Bound states of a network with eight attractive vertices and one lead

The wires are AC, BD, CE, IJ of length 1; EF, FG, FH, GJ, GK, HI, KL of length 2; AB, IK of length 3. A half-infinite lead starts at G. A continuous ψ has the energy ∫ψ′² + Σαψ(vertex)², with α = −2 at A, D, E, I and J; α = −1 at B, C and H; α = 0 at F, G, K and L. Count the levels λ = −κ² below the continuum, and bound them.

Bounds on λ and κ are rounded outwards (lower ones down, upper ones up), and for the supersolution κ coth κℓ is rounded down and κ/sinh κℓ up. Percentages and factors come from the printed bounds, and are rounded up.

For given vertex values, named after the vertices, the least energy is approached with ψ linear on the wires and nearly constant on the leads:

−2A²/3 + B²/3 + C² − D² − E²/2 + 3F²/2 + 3G²/2 − I²/6 − J²/2 + 4K²/3 + L²/2 − 2AB/3 − 2AC − 2BD − 2CE − EF − FG − FH − GJ − GK − HI − 2IJ − 2IK/3 − KL
= −(D + B)² + (4/3)(B − A/4)² − (3/4)(A + 4C/3)² + (7/3)(C − 3E/7)² − (13/14)(E + 7F/13)² + (1/2)(L − K)² + (23/13)(F − 13G/46 − 13H/46)² − (13/92)(H + G + 46I/13)² − (1/2)(J + G + 2I)² + 2(G + 3I/4 − K/4)² + (773/312)(I + 13K/773)² + (547/773)K².

With five negative squares, there are exactly five negative levels.

Cutting every wire at its midpoint lowers all levels, and forcing ψ = 0 at a vertex's neighbours raises the lowest. Either way, each attractive vertex is left at the centre of a star, whose κ solves one equation.

vertex | cut star | pinned star
A | κ[tanh(κ/2) + tanh(3κ/2)] = 2, κ ≤ 1.304 | κ[coth(κ) + coth(3κ)] = 2, κ ≥ 0.787
B | κ[tanh(κ/2) + tanh(3κ/2)] = 1, κ ≤ 0.816 | unbound: Σ1/ℓ = 4/3 ≥ 1
C | κ[2 tanh(κ/2)] = 1, κ ≤ 1.044 | unbound: Σ1/ℓ = 2 ≥ 1
D | κ[tanh(κ/2)] = 2, κ ≤ 2.4 | κ[coth(κ)] = 2, κ ≥ 1.91
E, J | κ[tanh(κ/2) + tanh(κ)] = 2, κ ≤ 1.362 | κ[coth(κ) + coth(2κ)] = 2, κ ≥ 0.742
H | κ[2 tanh(κ)] = 1, κ ≤ 0.772 | unbound: Σ1/ℓ = 1 ≥ 1
I | κ[tanh(κ/2) + tanh(κ) + tanh(3κ/2)] = 2, κ ≤ 0.96 | κ[coth(κ) + coth(2κ) + coth(3κ)] = 2, κ ≥ 0.293

So −5.76 ≤ λ₁ ≤ −3.64.

For given vertex values, the least energy plus κ²∫ψ² is a quadratic form. Its matrix Q has the diagonal α + κ×(leads) + Σκ coth κℓ and the off-diagonals −κ/sinh κℓ. At κ = 2.03, (κ coth κℓ, κ/sinh κℓ) is (2.101, 0.543) for ℓ = 1; (2.031, 0.071) for ℓ = 2; (2.030, 0.010) for ℓ = 3. Rounded down and applied to (1, 4, 1, 22, 1, 1, 1, 1, 1, 1, 1, 1), Q gives

A: 2.131×1 − 0.010×4 − 0.543×1 = 1.548
B: 3.131×4 − 0.010×1 − 0.543×22 = 0.568
C: 3.202×1 − 0.543×(1 + 1) = 2.116
D: 0.101×22 − 0.543×4 = 0.05
E: 2.132×1 − 0.543×1 − 0.071×1 = 1.518
F: 6.093×1 − 0.071×(1 + 1 + 1) = 5.88
G: 8.123×1 − 0.071×(1 + 1 + 1) = 7.91
H: 3.062×1 − 0.071×(1 + 1) = 2.92
I: 4.162×1 − 0.071×1 − 0.543×1 − 0.010×1 = 3.538
J: 2.132×1 − 0.071×1 − 0.543×1 = 1.518
K: 6.092×1 − 0.071×(1 + 1) − 0.010×1 = 5.94
L: 2.031×1 − 0.071×1 = 1.96

Such a positive vector with no negative row (a supersolution) makes Q positive semidefinite, so λ₁ ≥ −4.1209. In general Q has one negative pivot for each level below −κ². Take the pivots from A to L.

At κ = 2.024 they are 2.12, 3.12, 3.05, 0.00095, 2.02, 6.07, 8.10, 3.05, 4.14, 2.05, 6.07, 2.02, and at 2.023 the negative one is D's −0.00010, so −4.0966 ≤ λ₁ ≤ −4.0925.
At κ = 1.212 they are 0.661, 1.66, 0.944, −0.932, 0.016, 0.807, 4.85, 1.40, 1.86, 0.332, 3.66, 1.22, and at 1.211 the negative ones are D's −0.93 and F's −0.59, so −1.4690 ≤ λ₂ ≤ −1.4665.
At κ = 1.082 they are 0.448, 1.43, 0.177, −1.16, −3.26, 3.35, 4.40, 1.20, 1.51, 0.0033, 2.15, 1.08, and at 1.081 the negative ones are D's −1.2, E's −3.4 and K's −3.4, so −1.1708 ≤ λ₃ ≤ −1.1685.
At κ = 0.789 they are 0.0024, −8.39, 42.5, −1.58, 0.050, 0.266, 2.93, 0.219, 0.333, −2.89, 2.50, 0.813, and at 0.788 the negative ones are B's −22, D's −1.6, H's −0.53 and J's −0.59, so −0.6226 ≤ λ₄ ≤ −0.6209.
At κ = 0.377 they are −0.488, 0.663, 2.60, −2.64, −0.694, 2.07, 2.05, 0.078, −2.57, 0.0078, 1.05, 0.394, and at 0.376 the negative ones are A's −0.49, D's −2.6, E's −0.70, I's −2.6 and K's −2.5, so −0.14213 ≤ λ₅ ≤ −0.14137.

Against those upper bounds, κ² of the deepest cut stars overstates the binding energies by at most 41%, 27%, 59%, a factor of 2.8 and a factor of 7.8, and the supersolution, with κ set just above the numerical ground state's, overstates the first by at most 0.70%.